Heat-bath dynamics of sequences of 4 letters with forbidden neighbours

Each site of an infinite chain holds one of a, b, c, d. There may be no string bc, bd, cb, cc, da or db. All allowed configurations have equal weight. At rate 1 each site is redrawn given all the others. Bound the generator's gap Δ in equilibrium.

All bounds are rounded outwards (lower ones down, upper ones up). The percentage width comes from the printed bounds, as does the percentage after “at least”, which is rounded down.

Minus the generator is H = Σhᵢ, with projectors hᵢ = 1 − (conditional average over site i). In each context, with a dot for that site, the odds of a:b:c:d are
1:1:1:0 in a·a
1:1:0:0 in a·b b·a b·b
1:0:0:1 in a·c c·c c·d
1:0:1:1 in a·d
0:0:1:1 in d·d
Elsewhere its value is forced.
The moves connect all fillings of 5 or more sites, so only constants are invariant.

H² is H plus anticommutators, and only nearby ones can be negative. They obey {hᵢ,hⱼ} ≥ −c(hᵢ + hⱼ), with c the largest canonical correlation below 1 between the two sites, given the rest. The leading cases, one for each nonzero value:
context | joint weights | c²
a··a | [[1,1,1,0], [1,1,0,0], [1,0,0,0], [0,0,1,0]] | 36x² − 25x + 3 = 0, x = (25 + √193)/72
a··b | [[1,1,0,0], [1,1,0,0], [1,0,0,0], [0,0,0,0]] | 1/6
a··c | [[1,0,0,1], [1,0,0,0], [1,0,0,1], [0,0,0,1]] | 1/3
a··d | [[1,0,1,1], [1,0,0,0], [1,0,0,1], [0,0,1,1]] | 36x² − 17x + 1 = 0, x = (17 + √145)/72
b··c | [[1,0,0,1], [1,0,0,0], [0,0,0,0], [0,0,0,0]] | 1²/(2·1·2·1) = 1/4
d··d | [[0,0,0,0], [0,0,0,0], [1,0,0,1], [0,0,1,1]] | 1/2
So c ≤ 0.735: H² ≥ (1 − 2c)H has coefficient −0.47 and fails.

The transfer matrix on a, b, c, d is [[1,1,1,1], [1,1,0,0], [1,0,0,1], [0,0,1,1]]. From x(x³ − 3x² + 3) = 0 its top eigenvalue is 2.532, with left vector (1, 0.6527, 0.8794, 1.227) and right (1, 0.6527, 0.5321, 0.3473). Unrounded, these give P(aa) = 0.170, P(ab) = 0.111, P(ac) = 0.0906, P(ad) = 0.0591, P(ba) = 0.111, P(bb) = 0.0725, P(ca) = 0.150, P(cd) = 0.0520, P(dc) = 0.111, P(dd) = 0.0725, which add up to 1 before rounding.

Upper bounds. A test function Σₓe^(ikx)uₓ gives Δ ≤ f/S, its Dirichlet form over its variance, per site. Below, [w] is 1 where the string w occurs and 0 elsewhere. For u = [b] − [d] at k = 0, f sums probability × rate × |change|² over one direction of each move that contributes: a(b→a)a 0.06723 × 1/3 × 1; a(b→a)b 0.04388 × 1/2 × 1; a(c→b)a 0.06723 × 1/3 × 1; a(d→a)c 0.03577 × 1/2 × 1; a(d→a)d 0.02335 × 1/3 × 1; a(d→c)d 0.02335 × 1/3 × 1; b(b→a) 0.07252 × 1/2 × 1; c(d→a) 0.05199 × 1/2 × 1; d(d→c)d 0.02864 × 1/2 × 1. S is the Fourier sum of the covariances at all distances, and both come from unrounded values. The best few distinct bounds from each length of string, with k the best multiple of π/2 or π/3 for each u:
u | mean | covariance at distance 0, 1, … | k | S | f | Δ ≤
[c] | 0.202 | 0.161, −0.0407, 0.0222 | π | 0.302 | 0.0747 | 0.248
[d] | 0.184 | 0.150, 0.0388, 0.0236 | 0 | 0.3250 | 0.07377 | 0.227
[b] − [d] | 0 | 0.367, 0.145, 0.0993 | 0 | 1.058 | 0.1768 | 0.168
[c] − [d] | 0.0181 | 0.385, −0.0909, 0.0349 | π | 0.6703 | 0.1927 | 0.288
[ca] | 0.150 | 0.127, −0.0224, 0.000939 | π | 0.1823 | 0.07081 | 0.389
[dc] | 0.111 | 0.0988, −0.0123, 0.00498 | π | 0.1326 | 0.04794 | 0.362
Optimizing u on 2, 3, 4, 5 sites (6, 16, 40, 102 parameters, 0.09 s) gives Δ ≤ 0.131, 0.113, 0.106, 0.104 at k = 0, π, π, π.

Lower bounds. Let εₘ be the least nonzero level of m consecutive terms with the worst fixed boundary. Terms more than 1 apart commute, so their products are ≥ 0, and ‖h‖ ≤ 1. Squaring the block and adding its translates, as Knabe did, then gives Δ ≥ (mεₘ − 1)/(m − 1), which no length below makes positive. A semidefinite program also finds a γ for which H² − γH splits into positive m-term pieces and positive distant products, so Δ ≥ γ.
m | largest matrix | εₘ ≥ | that boundary | unknowns in the program | γ | seconds
2 | 8 | 0.2650 | a…a | 13 | fails (≈ −0.28) | 0.04
3 | 21 | 0.1339 | c…a | 128 | 0.00292 | 0.2
4 | 54 | 0.0306 | d…a | 953 | 0.0560 | 1
5 | 138 | 0.0183 | d…b | 6514 | 0.0902 | 56
6 | 351 | 0.0272 | d…b | – | not run | 0.4

So 0.0902 ≤ Δ ≤ 0.104, a width of 13% of the upper bound. The level ε₆ ≤ 0.0273, with 13, 30, 31, 20, 6, <1% of its energy on successive terms, lies at least 69% below Δ: the ends put it inside the bulk gap.